How small can Th⁸⁺ be?

The thorium ion Th⁸⁺ has 82 electrons and a fixed nucleus, with H = Σᵢ(−½∇ᵢ² − 90/rᵢ) + W (continuum, nonrelativistic, atomic units), where W sums 1/rᵢⱼ over 3321 pairs. What do bounds on energies prove about ⟨Σrᵢ⟩, ⟨Σrᵢ²⟩ and ⟨Σ1/rᵢ²⟩ in an exact ground state, of energy E?

Bounds are rounded outwards (lower ones down, upper ones up), as are the two percentages that pin ⟨Σ1/rᵢ²⟩. The gap and percentages come from the printed numbers.

The Hartree–Fock determinant [Xe] 4f¹⁴ 5d¹⁰ 6s² 6p² ³P gives E ≤ −24346. So for an observable A and any number t, a lower bound L on H + tA gives, in the ground state, t⟨A⟩ ≥ L − E ≥ L + 24346. Smearing the 82 electrons to Gaussians of width s lowers their repulsion, and their difference from a screening charge (charges q shaped like exp(−r²/a²)) has a positive Coulomb energy. Dropping that square gives Onsager's inequality W ≥ Σᵢu(rᵢ) − D, with u(r) = maxₛ[Σq erf(r/√(a² + s²))/r − 1/(√(2π)s)] and D = ΣΣqq′/√(π(a² + a′²)). That leaves independent electrons, whose lowest levels we add up. At t = 0, (q, a) = (3.7, 0.023), (14.6, 0.085), (35.5, 0.26), (27.5, 0.75) gives D ≤ 9112.96 (the unrounded sum of self-energies near 237, 1000, 1934, 402 and cross terms near 692, 568, 153, 2138, 600, 1388). At a few radii, with one term for each Gaussian and the smeared electron's self-energy last, adding the terms as rounded:

r | best s | u(r) | screened charge 90 − ru
0.01 | 0.012 | 153 + 191 + 154 + 41 − 33 = 506 | 84.9
0.03 | 0.017 | 106 + 183 + 153 + 41 − 23 = 460 | 76.2
0.1 | 0.036 | 37.0 + 127.7 + 145.5 + 41.1 − 11.1 = 340.2 | 56.0
0.3 | 0.084 | 12.3 + 48.6 + 104.1 + 39.1 − 4.7 = 199.4 | 30.2
1 | 0.31 | 3.70 + 14.60 + 35.48 + 25.26 − 1.29 = 77.75 | 12.3
3 | 1.2 | 1.23 + 4.86 + 11.83 + 9.14 − 0.33 = 26.73 | 9.8

Lower bounds on the filled levels of −½∇² − 90/r + u are 1s² −3559.25, 2s² −622.71, 2p⁶ −603.84, 3s² −160.48, 3p⁶ −150.91, 3d¹⁰ −132.62, 4s² −43.83, 4p⁶ −39.37, 4d¹⁰ −30.94, 4f¹⁴ −19.24, 5s² −12.89, 5p⁶ −11.13, 5d¹⁰ −8.02, 6s² −5.05, 6p² −4.46, so E ≥ −15634.00 − 9112.96 ≥ −24747. That gap, 401 or 1.6% of the upper bound's size, gets divided by t, so t can't be small, while a large t distorts the atom.

The virial theorem puts the kinetic energy at T ≤ 24747. Hardy's inequality gives ⟨Σ1/rᵢ²⟩ ≤ 8T ≤ 197976. Filling oscillator shells, 2 × 1.5 + 6 × 2.5 + 12 × 3.5 + 20 × 4.5 + 30 × 5.5 + 12 × 6.5 = 393, gives ⟨Σrᵢ²⟩ ≥ 393²/2T ≥ 3.1. Filling hydrogenic ones gives ⟨Σ1/rᵢ⟩ ≤ 2√((2/2 + 8/8 + 18/18 + 32/32 + 22/50)T) ≤ 663, so ⟨Σrᵢ⟩ ≥ 82²/663 ≥ 10.1. Adding tA to the one-electron potential, and refitting the screening, gives, around the best t:

A | t | L | ⟨A⟩
Σ1/rᵢ² | −0.015 | −25439 | ≤ 72867
Σ1/rᵢ² | −0.03 | −26238 | ≤ 63067
Σ1/rᵢ² | −0.07 | −29249 | ≤ 70043
Σ1/rᵢ² | 0.03 | −23594 | ≥ 25066
Σ1/rᵢ² | 0.07 | −22377 | ≥ 28128
Σ1/rᵢ² | 0.15 | −20583 | ≥ 25086
Σrᵢ | 70 | −22711 | ≥ 23.3
Σrᵢ | 150 | −20715 | ≥ 24.2
Σrᵢ | 300 | −17400 | ≥ 23.1
Σrᵢ² | 70 | −23685 | ≥ 9.4
Σrᵢ² | 150 | −22815 | ≥ 10.2
Σrᵢ² | 300 | −21540 | ≥ 9.3

With the term 150r², (q, a) = (2.4, 0.019), (9.6, 0.061), (20.1, 0.16), (49.7, 0.36) gives D ≤ 11193.71 and, per electron, the lower bounds 1s² −3516.43, 2s² −581.04, 2p⁶ −561.77, 3s² −121.14, 3p⁶ −111.52, 3d¹⁰ −93.00, 4s² 0.24, 4p⁶ 4.64, 4d¹⁰ 12.79, 4f¹⁴ 23.23, 5s² 54.48, 5p⁶ 56.64, 5d¹⁰ 60.28, 5g⁴ 63.21, so H + tA ≥ −11621.08 − 11193.71 ≥ −22815. Hence ⟨Σrᵢ²⟩ ≥ (−22815 + 24346)/150 ≥ 10.2. Compared with t = 0, this filling has 4 more in 5g, with 2 fewer in 6s and 2 fewer in 6p.

With the term 150r, (q, a) = (2.5, 0.019), (10.1, 0.063), (25.5, 0.17), (43.7, 0.38) gives D ≤ 11401.97 and, per electron, the lower bounds 1s² −3504.66, 2s² −564.03, 2p⁶ −545.88, 3s² −96.36, 3p⁶ −87.36, 3d¹⁰ −70.26, 4s² 32.58, 4p⁶ 36.75, 4d¹⁰ 44.40, 4f¹⁴ 54.05, 5s² 87.69, 5p⁶ 89.75, 5d¹⁰ 93.25, 5f⁴ 96.78, so H + tA ≥ −9312.28 − 11401.97 ≥ −20715. Hence ⟨Σrᵢ⟩ ≥ (−20715 + 24346)/150 ≥ 24.2.

The term −0.03/r² lowers the effective l of s states to √(¼ − 0.06) − ½ = −0.064. Then (q, a) = (3.4, 0.021), (14.7, 0.081), (35.7, 0.26), (27.2, 0.73) gives D ≤ 9188.42 and, per electron, the lower bounds 1s² −4121.71, 2s² −681.46, 2p⁶ −619.33, 3s² −173.86, 3p⁶ −154.35, 3d¹⁰ −134.07, 4s² −47.21, 4p⁶ −40.06, 4d¹⁰ −31.10, 4f¹⁴ −19.25, 5s² −13.81, 5p⁶ −11.35, 5d¹⁰ −8.13, 6s² −5.41, 6p² −4.64, so H + tA ≥ −17049.24 − 9188.42 ≥ −26238. Hence ⟨Σ1/rᵢ²⟩ ≤ (−26238 + 24346)/(−0.03) ≤ 63067.

For comparison, per electron in the determinant's (not canonical) orbitals:

subshell | ⟨1/r²⟩ | ⟨r⟩ | ⟨r²⟩
1s | 16034 | 0.0168 | 0.000377
2s | 1815 | 0.0703 | 0.00580
2p | 607 | 0.0593 | 0.00426
3s | 424 | 0.175 | 0.0350
3p | 142 | 0.166 | 0.0320
3d | 83.2 | 0.144 | 0.0243
4s | 114 | 0.376 | 0.159
4p | 38.0 | 0.376 | 0.160
4d | 21.3 | 0.373 | 0.160
4f | 12.9 | 0.363 | 0.154
5s | 28.6 | 0.781 | 0.680
5p | 9.23 | 0.819 | 0.749
5d | 4.59 | 0.910 | 0.933
6s | 6.73 | 1.61 | 2.88
6p | 2.20 | 1.73 | 3.30
sum over all 82 | 42898 | 37.4 | 33.1

So ⟨Σ1/rᵢ²⟩, of which 1s supplies 75%, is pinned between 65% and 148% of the determinant's value. The bound on ⟨Σrᵢ⟩ reaches 65% (from T alone, 27%), and that on ⟨Σrᵢ²⟩, of which 5d supplies 28%, reaches 31% (from T alone, 9.4%). Neither gets an upper bound, since for t < 0 the energy is unbounded below.